Local energies of the cluster chain in a symmetry-breaking field

Each site n ∈ ℤ has a spin ½, with Pauli matrices Xₙ, Yₙ, Zₙ, and

H = Σₙ [−ZₙXₙ₊₁Zₙ₊₂ − 2 (Zₙ + Xₙ)].

Bound the ground-state energy per site, e, by Barta's inequality with Jastrow functions.

Bounds are rounded outwards (lower ones down, upper ones and ⟨H⟩ up), but a fraction's decimal after ≈ is rounded to the nearest. Gaps come from the printed bounds.

No off-diagonal element in the z basis is positive. The ground state is then nonnegative, so for any ψ > 0, e is an average of the local energy Hψ/ψ per site over configurations, and at least its minimum.

For ψ = 1 the local energy is −5 on the repeated pattern ↑, −1 on ↓, −3 on ↑↓ and −7/3 on ↑↑↓, and a search of all patterns finds nothing lower than −5.

For ψ = Πₙ u^((1/2) Zₙ), lowering Zₙ multiplies ψ by u⁻¹.

pattern | local energy | at u = 9/5
↑ | −2 − 3u⁻¹ | −3.6667
↓ | 2 − 3u | −3.4000
↑↓ | −1.5(u⁻¹ + u) | −3.5333
↑↑↓ | −2/3 − (2/3)u⁻¹ − u | −2.8370

Each piece of the local energy depends on at most three consecutive spins, so a configuration is a path through overlapping words, and the lowest is a cycle. The table shows a few, including the lowest from a search of them all, the pattern ↑, so e ≥ −11/3 ≈ −3.6667. In units of 1/45, the pieces that depend on a word's last spin and on none later add up to −165 on ↑↑↑, 65 on ↑↑↓, −333 on ↑↓↑, 9 on ↑↓↓, −115 on ↓↑↑, 15 on ↓↑↓, −171 on ↓↓↑, −153 on ↓↓↓. With V equal to 0 on ↑↑, −168 on ↑↓, 0 on ↓↑, −6 on ↓↓, adding V(word without its first spin) − V(word without its last) brings each to −165 or more.

For ψ = Πₙ u^((1/2) Zₙ) v^((1/2) ZₙZₙ₊₂), lowering Zₙ multiplies ψ by u⁻¹ v^(−Zₙ₋₂ − Zₙ₊₂).

pattern | local energy | at u = 2, v = 16/15
↑ | −2 − 3u⁻¹v⁻² | −3.3184
↓ | 2 − 3uv⁻² | −3.2734
↑↓ | −1.5(u⁻¹v⁻² + uv⁻²) | −3.2959
↑↑↓ | −2/3 − (2/3)u⁻¹ − uv² | −3.2756
↑↑↑↓ | −1 − 0.5u⁻¹v⁻² − 0.75(u⁻¹v² + uv²) | −3.3531

With words of five spins, the search finds no cycle below the pattern ↑↑↑↓, so e ≥ −3.3531.

A matrix-product state of bond dimension 16 gives e ≤ −3.25297. Each row below optimizes one factor for every product of z components of its type. The factors printed above were simplified, so a row of the same type can do better. A gap is the distance to −3.25297 as a fraction of |e| ≈ 3.25297.

products | factors | e ≥ | gap | some lowest patterns | ⟨H⟩ in ψ | time
one site | 1 | −3.606 | 11% | ↑, ↓ | −3.029 | 0.01 s
pairs, distance ≤ 1 | 2 | −3.606 | 11% | ↑, ↓, ↑↓ | −3.029 | 0.01 s
pairs, distance ≤ 2 | 3 | −3.333 | 2.5% | ↑, ↓, ↑↓ | −3.148 | 0.02 s
pairs, distance ≤ 3 | 4 | −3.333 | 2.5% | ↑, ↓, ↑↓ | −3.148 | 0.01 s
pairs, distance ≤ 4 | 5 | −3.328 | 2.3% | ↑, ↓, ↑↓ | −3.147 | 0.02 s
pairs, distance ≤ 5 | 6 | −3.328 | 2.3% | ↑, ↓, ↑↓ | −3.147 | 0.02 s
pairs, distance ≤ 6 | 7 | −3.327 | 2.3% | ↑, ↓, ↑↓ | not computed | 0.1 s
degree ≤ 4, distance ≤ 4 | 15 | −3.2541 | 0.035% | ↑, ↓, ↑↓ | −3.25281 | 0.07 s
degree ≤ 4, distance ≤ 5 | 26 | −3.25370 | 0.022% | ↑, ↓, ↑↓ | −3.25291 | 0.5 s

So local energies and that state give −3.25370 ≤ e ≤ −3.25297. The lower bound comes from the optimized factors of the row “degree ≤ 4, distance ≤ 5”, by a separate certificate that is not printed. For comparison, locally translation-invariant density matrices on six spins give e ≥ −3.25335 (0.2 s), a gap of 0.00038, which is 1.9 times narrower than the 0.00073 of local energies. Altogether, with those density matrices, −3.25335 ≤ e ≤ −3.25297.